Bound states of a waveguide junction with three leads

· · A · · · · ·
· B C D · · · ·
· · E · · F → ·
· · G H I J · ·
· K L · · M N O
← P · · · Q R ·
· · · · · · S →

A to S are unit squares. Each arrow continues its row or column to infinity. With hard walls, bound the eigenvalues λₙ of −∇² below the continuum.

Bounds are rounded outwards (lower ones down, upper ones up). Gaps and binding energies come from the printed numbers.

The leads are 1 wide, so the continuum's edge is π² = 9.869604. Cutting off the leads and separating these pieces, with Neumann conditions on all sides that aren't entirely wall, can only lower any level that lies below the edge:

piece | size | hard on | levels/π²
A | 1×1 | left, right, top | too high: 1 + (1/2)² = 5/4
B | 1×1 | left, bottom, top | too high: (1/2)² + 1 = 5/4
C | 1×1 | no side | 0 + 0 = 0; too high: 0 + 1 = 1
D, O | 1×1 | right, bottom, top | too high: (1/2)² + 1 = 5/4
E | 1×1 | left, right | too high: 1 + 0 = 1
FJMQ | 1×4 | bottom, top | 0 + (1/4)² = 1/16; 0 + (1/2)² = 1/4; 0 + (3/4)² = 9/16; too high: 0 + 1 = 1
G | 1×1 | left | (1/2)² + 0 = 1/4; too high: (1/2)² + 1 = 5/4
HI | 2×1 | bottom, top | too high: 0 + 1 = 1
KP | 1×2 | bottom, top | 0 + (1/2)² = 1/4; too high: 0 + 1 = 1
L | 1×1 | right, bottom | (1/2)² + (1/2)² = 1/2; too high: (1/2)² + (3/2)² = 5/2
NRS | 1×3 | bottom, top | 0 + (1/3)² = 1/9; 0 + (2/3)² = 4/9; too high: 0 + 1 = 1

With nine values below 1, at most nine levels lie there. Hard walls around MNQR (2×2, with 1/2) prove at least one.

Cut each lead off. A hard wall at the cut raises the levels. A Robin wall with the coefficient κ = √(t − ε), where t is that lead's threshold, can only lower any level that lies below the energy ε. With ε at the edge, finite elements (Lehmann–Goerisch from below, Ritz from above) bracket the count:

lead kept, in widths | Robin levels ≥ | hard levels ≤ | count | time
0 | 4.253, 6.580, 7.075, 7.307, 8.057, 8.112, 9.822, 10.38 | 4.292, 6.582, 7.570, 7.869, 9.433, 9.951 | 5 to 7 | 0.5 s
1/2 | 4.275, 6.580, 7.436, 7.528, 8.522, 8.667, 9.893 | 4.278, 6.582, 7.509, 7.632, 8.919, 9.247, 10.29 | 6 | 0.5 s
3/2 | 4.276, 6.580, 7.476, 7.571, 8.669, 8.862, 9.884 | 4.277, 6.582, 7.481, 7.579, 8.715, 8.939, 10.18 | 6 | 0.6 s

Putting ε at each level gives the lower bounds below, and trial tails that decay at the rate κ give the upper ones. Binding is the edge minus the upper bound.

n | κ | lower | upper | binding/edge | gap/binding
1 | 2.364 | 4.27647 | 4.27651 | 56.7% | 0.00072%
2 | 1.813 | 6.58096 | 6.58140 | 33.3% | 0.013%
3 | 1.546 | 7.47826 | 7.47858 | 24.2% | 0.013%
4 | 1.514 | 7.57493 | 7.57530 | 23.2% | 0.016%
5 | 1.085 | 8.69169 | 8.69197 | 11.9% | 0.024%
6 | 0.9851 | 8.89842 | 8.89874 | 9.84% | 0.033%

So exactly six levels lie below the edge. The maps give the trial probabilities in percent (uncertified), with the sign of ψ, or ± where both signs matter.

n = 1, with under 1% in the leads:
 · <1  ·  ·  ·  ·  ·
<1 <1 <1  ·  ·  ·  ·
 · <1  ·  · <1  ·  ·
 · <1 <1 <1  1  ·  ·
<1 <1  ·  · 25 26  1
<1  ·  ·  · 20 26  ·
 ·  ·  ·  ·  ·  1  ·

n = 2, with under 1% in the leads:
  ·  +7   ·   ·   ·   ·   ·
 +7 +67  +7   ·   ·   ·   ·
  · +10   ·   ·  <1   ·   ·
  ·  +2  <1  <1  <1   ·   ·
 <1  <1   ·   ·  <1  <1  <1
 <1   ·   ·   ·  <1  <1   ·
  ·   ·   ·   ·   ·  <1   ·

n = 3, with 2% in the leads:
  ·  <1   ·   ·   ·   ·   ·
 <1  −1  <1   ·   ·   ·   ·
  ·  +2   ·   ·  +6   ·   ·
  · +25  +7  +6 +20   ·   ·
 +7 +14   ·   ·  +4  <1  <1
 +3   ·   ·   ·  <1  −2   ·
  ·   ·   ·   ·   ·  −1   ·

n = 4, with 3% in the leads:
  ·  <1   ·   ·   ·   ·   ·
 <1  +1  <1   ·   ·   ·   ·
  ·  −1   ·   · +10   ·   ·
  · −16  −3  +6 +30   ·   ·
 −6 −10   ·   ·  +6  <1  <1
 −2   ·   ·   ·  −1  −4   ·
  ·   ·   ·   ·   ·  −1   ·

n = 5, with 12% in the leads:
  ·  <1   ·   ·   ·   ·   ·
 <1  +1  <1   ·   ·   ·   ·
  ·  −3   ·   ·  <1   ·   ·
  · −17  −7  −1  <1   ·   ·
+25  ±3   ·   ·  <1  <1  <1
+31   ·   ·   ·  <1  <1   ·
  ·   ·   ·   ·   ·  <1   ·

n = 6, with 19% in the leads:
  ·  <1   ·   ·   ·   ·   ·
 <1  <1  <1   ·   ·   ·   ·
  ·  <1   ·   ·  +6   ·   ·
  ·  <1  <1  +1  +4   ·   ·
 <1  <1   ·   ·  −9  −5  <1
 <1   ·   ·   ·  ±2 +20   ·
  ·   ·   ·   ·   · +34   ·